Effective mass along ∇x from the ground state's density, in a body-centred cubic lattice with space group I4₁32

In the infinite continuum, H = −∇² + (∇²√ρ)/√ρ has ground state √ρ, where

ρ = 1 + 0.1 C₁ + 0.2 C₂
C₁ = cos(2x + 2y) + cos(2x − 2y) + cyclic
C₂ = sin 3x cos y − cos 3x sin z + cyclic

For small k along ∇x the lowest band is φ|k|². Bound φ = m/m*, which is also a mean-field condensate's superfluid fraction at this density. “+ cyclic” adds the two images, under x → y → z → x, of all the terms before it in its sum.

Bounds are rounded outwards (lower ones down, upper ones up). Percentages come from the printed numbers.

For periodic u, the state √ρ exp(iκ(x + u)) has energy κ²J, where J = ⟨ρ|∇(x + u)|²⟩ is a mean over the cell. The best u is exact to order κ², so φ = min J. Subdividing the cell proves 0.29 ≤ ρ ≤ 1.76, so φ ≥ 0.29. By Cauchy–Schwarz, any conserved current also gives a lower bound. A uniform one gives φ ≥ 1/⟨1/ρ⟩ ≥ 0.88, and straight streamlines (Leggett) the mean of each line's harmonic mean, φ ≥ 0.92. At fixed x, ρ averages to 1, so no u(x) improves on φ ≤ 1.

Any u has a residual r = ∇·ρ∇(x + u), and correcting it would lower J by exactly ⟨r (−∇·ρ∇)⁻¹ r⟩. Replacing ρ there by its extremes puts the minimum between J − R/0.29 and J − R/1.76, where R = ⟨r (−∇²)⁻¹ r⟩. These 28 waves are needed, with −∇²f = tf:

wave | t | mean square
f₁ = sin 2x cos 2y + sin 2x cos 2z | 8 | 1/2
f₂ = cos 3x cos y + sin 3x sin z | 10 | 1/2
f₃ = cos x cos 3y + sin x sin 3z | 10 | 1/2
f₄ = cos x cos y − sin x sin z | 2 | 1/2
f₅ = sin x cos 2y sin z + cos x cos y cos 2z | 6 | 1/4
f₆ = sin 3x cos 2y sin z − cos 3x cos y cos 2z | 14 | 1/4
f₇ = cos 3x sin 2y cos z + sin 3x sin y sin 2z | 14 | 1/4
f₈ = sin 2x sin 3y cos z + sin 2x sin y cos 3z | 14 | 1/4
f₉ = cos 2x cos 3y sin z − cos 2x cos y sin 3z | 14 | 1/4
f₁₀ = cos x cos 3y cos 2z − sin x cos 2y sin 3z | 14 | 1/4
f₁₁ = sin 4x | 16 | 1/2
f₁₂ = sin 4x cos 2y − sin 4x cos 2z | 20 | 1/2
f₁₃ = sin 2x cos 4y − sin 2x cos 4z | 20 | 1/2
f₁₄ = cos 3x cos 3y cos 2z + sin 3x cos 2y sin 3z | 22 | 1/4
f₁₅ = sin 3x sin 3y sin 2z − cos 3x sin 2y cos 3z | 22 | 1/4
f₁₆ = sin 4x cos 2y cos 2z | 24 | 1/8
f₁₇ = sin 2x cos 4y cos 2z + sin 2x cos 2y cos 4z | 24 | 1/4
f₁₈ = cos 5x cos y − sin 5x sin z | 26 | 1/2
f₁₉ = cos 4x cos 3y sin z + cos 4x cos y sin 3z | 26 | 1/4
f₂₀ = cos 3x sin 4y cos z − sin 3x sin y sin 4z | 26 | 1/4
f₂₁ = cos x cos 5y − sin x sin 5z | 26 | 1/2
f₂₂ = sin 5x cos 2y sin z + cos 5x cos y cos 2z | 30 | 1/4
f₂₃ = sin 2x sin 5y cos z − sin 2x sin y cos 5z | 30 | 1/4
f₂₄ = sin 4x cos 4y + sin 4x cos 4z | 32 | 1/2
f₂₅ = cos 5x cos 3y + sin 5x sin 3z | 34 | 1/2
f₂₆ = cos 3x cos 5y + sin 3x sin 5z | 34 | 1/2
f₂₇ = cos 6x cos y sin z | 38 | 1/8
f₂₈ = sin 6x cos 2y + sin 6x cos 2z | 40 | 1/2

∇x·∇C₁ = −4 f₁ and ∇x·∇C₂ = 3 f₂ − f₃. So u = 0 has r = −0.4 f₁ + 0.6 f₂ − 0.2 f₃ and R = 0.4²×(1/2)/8 + 0.6²×(1/2)/10 + 0.2²×(1/2)/10 ≈ 0.03000, giving 0.896 ≤ φ ≤ 0.983, which gains nothing from below. Next vary u in f₁ and f₂.

−∇·(C₁∇f₁) = 4 f₁ + 8 f₁₁ + 24 f₁₆ + 12 f₁₇ + 8 f₂₄
−∇·(C₂∇f₁) = f₂ + f₃ + f₅ + 3 f₈ − 3 f₁₀ + 5 f₁₄ − 3 f₁₈ − 3 f₂₁ − 7 f₂₂ + 7 f₂₃ − 4 f₂₅ + 4 f₂₆
−∇·(C₁∇f₂) = 3 f₃ + f₄ + 4 f₅ − 8 f₆ + 12 f₁₄ + 7 f₁₈ + 16 f₂₂ + 9 f₂₅
−∇·(C₂∇f₂) = f₁ + (7/2) f₇ − (7/2) f₉ − (5/2) f₁₂ + (5/2) f₁₃ + (11/2) f₁₅ + (13/2) f₁₉ + (13/2) f₂₀ − 4 f₂₄ − 19 f₂₇ + 5 f₂₈

With coefficients c₁ and c₂, J = 1 + 0.4 c₁ − 0.6 c₂ + 4.2 c₁² + 0.2 c₁c₂ + 5 c₂². Near its minimum, u = −0.049 f₁ + 0.061 f₂ has J ≈ 0.9719 and
r = −0.0006 f₁ − 0.0002 f₂ − 0.2085 f₃ − 0.0061 f₄ − 0.0146 f₅ + 0.0488 f₆ − 0.0427 f₇ + 0.0294 f₈ + 0.0427 f₉ − 0.0294 f₁₀ + 0.0392 f₁₁ + 0.0305 f₁₂ − 0.0305 f₁₃ − 0.0242 f₁₄ − 0.0671 f₁₅ + 0.1176 f₁₆ + 0.0588 f₁₇ − 0.0721 f₁₈ − 0.0793 f₁₉ − 0.0793 f₂₀ − 0.0294 f₂₁ − 0.1662 f₂₂ + 0.0686 f₂₃ + 0.088 f₂₄ − 0.0941 f₂₅ + 0.0392 f₂₆ + 0.2318 f₂₇ − 0.061 f₂₈.
Then R ≈ 0.003595 (its largest parts being 60% from f₃, 6.4% from f₂₂ and 4.9% from f₂₇), so 0.959 ≤ φ ≤ 0.970. The best u has the symmetry of ∇x·∇ρ, and all such waves up to a cutoff give:

symmetrized waves in u | J ≤ | φ ≥ | φ ≤ | width/(1 − φ) | time
8 with t ≤ 10 | 0.9698 | 0.9643 | 0.9689 | 14% | 1 ms
20 with t ≤ 18 | 0.9696 | 0.9647 | 0.9688 | 13% | 1 ms
44 with t ≤ 30 | 0.9688 | 0.9662 | 0.9684 | 6.8% | 1 ms
107 with t ≤ 54 | 0.96795 | 0.96765 | 0.96790 | 0.78% | 2 ms
241 with t ≤ 94 | 0.967849 | 0.967818 | 0.967844 | 0.081% | 6 ms
439 with t ≤ 142 | 0.9678389 | 0.9678340 | 0.9678381 | 0.013% | 13 ms

So 1.0332306 ≤ m*/m ≤ 1.0332351. Second order in ρ − 1 gives 1 − 0.03000, which is provably too high, by about 6.7% of 1 − φ.

Changing the modulation gives:

ρ | second order | certified φ
1 + 0.05 C₁ + 0.1 C₂ | 0.9925 | [0.9923, 0.9924]
1 + 0.2 C₂ | 0.9800 | [0.9793, 0.9794]
1 + 0.1 C₁ | 0.9900 | [0.9903, 0.9904]